Temple and Schur bounds for Cu₆ as a strip of 4 edge-sharing triangles

All 6 sites are Cu²⁺ (s = 1/2). H = Σ J Sᵢ·Sⱼ over 9 bonds (model values, cm⁻¹):
J = 70 on 4–5
J = 60 on 1–2, 2–3, 5–6
J = 30 on 3–4
J = −10 on 1–3, 2–4, 3–5, 4–6
Bound E(S), the lowest energy of total spin S, and find the ground state's spin.

Bounds are rounded outwards (lower ones down, upper ones up), and the squared elements w and the terms of Schur's sum are rounded up. Errors and differences come from the printed numbers.

With S(…) summing spins, H is H₀ = −10 S₁·S₃ + 60 S(1,3)·S₂ − 10 S₄·S₆ + 60 S(4,6)·S₅ plus V = −10 S₂·S₄ + 30 S₃·S₄ − 10 S₃·S₅ + 10 S₄·S₅. If S(1,3), S(1,2,3), S(4,6) and S(4,5,6) have spins a, b, c and d, H₀ has Kambe's levels ε = −35 a(a+1) + 30 b(b+1) − 35 c(c+1) + 30 d(d+1) − 30. Piece by piece,
  10 S₄·S(3,5) ≥ −10×(1/2)×(1 + 1) = −10
  −10 S₂·S₄ ≥ −10×(1/2)×(1/2) = −2.5
  20 S₃·S₄ ≥ −20×(1/2)×(1/2 + 1) = −15
  −10 S₃·S₅ ≥ −10×(1/2)×(1/2) = −2.5
Pairs in several pieces get their full J: 20 + 10 = 30 on 3–4. So V ≥ −10 − 2.5 − 15 − 2.5 = −30.

By Weyl, a sector's nth level is at least its nth ε − 30; ρ is this bound for n = 2. Its first Kambe state has ⟨H⟩ = η ≥ E, where each bond of V adds J × projection factors × the dot product of the groups it joins. V's squared elements w to other states follow from 6j symbols, and only nonzero ones are listed. Temple gives E ≥ η − Σw/(ρ − η) if η < ρ. The Schur complement gives E ≥ L if L < ρ and Σ w/(ε − 30 − L) ≤ η − L.

S = 0, 5 multiplets: (a, b, c, d) = (1, 1/2, 1, 1/2) at ε = −125, (0, 1/2, 1, 1/2) at −55, (1, 1/2, 0, 1/2) at −55, (0, 1/2, 0, 1/2) at 15, …
  η = −125 − 10×(−1/3)×(2/3)×(−3/4) + 30×(2/3)×(2/3)×(−3/4) − 10×(2/3)×(−1/3)×(−3/4) + 10×(1/2)×(−1) = −430/3, between −143.334 and −143.333, and ρ = −85.
  To (0, 1/2, 1, 1/2) at −55: w = (2×30 + 10)²×1/48 < 102.1
  To (1, 1/2, 0, 1/2) at −55: w = (−10 − 2×30 + 3×10)²×1/48 < 33.34
  To (0, 1/2, 0, 1/2) at 15: w = 30²×1/16 = 56.25
  To (1, 3/2, 1, 3/2) at 55: w = (−2×10 − 30 − 2×10)²×1/72 < 68.06
  Temple: E ≥ −143.334 − 259.75/58.333 ≥ −147.79.
  Schur: L = −146.37 works, as 102.1/61.37 + 33.34/61.37 + 56.25/131.37 + 68.06/171.37 ≤ 1.664 + 0.544 + 0.429 + 0.398 = 3.035 ≤ 3.036.

S = 1, 9 multiplets: (a, b, c, d) = (1, 1/2, 1, 1/2) at ε = −125, (0, 1/2, 1, 1/2) at −55, (1, 1/2, 0, 1/2) at −55, (1, 1/2, 1, 3/2) at −35, …
  η = −125 − 10×(−1/3)×(2/3)×(1/4) + 30×(2/3)×(2/3)×(1/4) − 10×(2/3)×(−1/3)×(1/4) + 10×(1/2)×(−1) = −1130/9, between −125.5556 and −125.5555, and ρ = −85.
  To (0, 1/2, 1, 1/2) at −55: w = (2×30 + 10)²×1/432 < 11.343
  To (1, 1/2, 0, 1/2) at −55: w = (−10 − 2×30 − 9×10)²×1/432 < 59.26
  To (1, 1/2, 1, 3/2) at −35: w = (−10 − 2×30 − 4×10)²×1/162 < 74.692
  To (1, 3/2, 1, 1/2) at −35: w = (−4×10 − 2×30 − 10)²×1/162 < 74.692
  To (0, 1/2, 0, 1/2) at 15: w = 30²×1/144 = 6.25
  To (0, 1/2, 1, 3/2) at 35: w = (30 + 2×10)²×1/54 < 46.297
  To (1, 3/2, 0, 1/2) at 35: w = (−2×10 − 30)²×1/54 < 46.297
  To (1, 3/2, 1, 3/2) at 55: w = (−2×10 − 30 − 2×10)²×5/648 < 37.809
  Temple: E ≥ −125.5556 − 356.64/40.5555 ≥ −134.35.
  Schur: L = −130.38 works, as 11.343/45.38 + 59.26/45.38 + 74.692/65.38 + 74.692/65.38 + 6.25/115.38 + 46.297/135.38 + 46.297/135.38 + 37.809/155.38 ≤ 0.25 + 1.3059 + 1.1425 + 1.1425 + 0.0542 + 0.342 + 0.342 + 0.2434 = 4.8225 ≤ 4.8244.

Diagonalization certifies −145.401 ≤ E(0) ≤ −145.400. Errors from that upper end, relative to η − E ≈ −143.333 + 145.4 = 2.067, with Schur and Ritz keeping the lowest Kambe states exactly:
  Weyl: ≥ −155 (464%)
  Temple: ≥ −147.79 (116%)
  1 state: ≥ −146.37 (47%), ≤ −143.333 (100%)
  3 states: ≥ −145.463 (3.0%), ≤ −144.93 (23%)
  4 states: ≥ −145.441 (2.0%), ≤ −145.16 (12%)
Second-order perturbation theory, −143.333 − 102.1/70 − 33.34/70 − 56.25/140 − 68.06/180 ≈ −146.05, is too low by 31% of η − E.

For other spins Weyl gives E(2) ≥ −65 from (1, 1/2, 1, 3/2), E(3) ≥ 25 from (1, 3/2, 1, 3/2). So S = 0 is lowest, by between −130.38 + 145.4 = 15.02 and −125.5555 + 145.401 = 19.8455 cm⁻¹.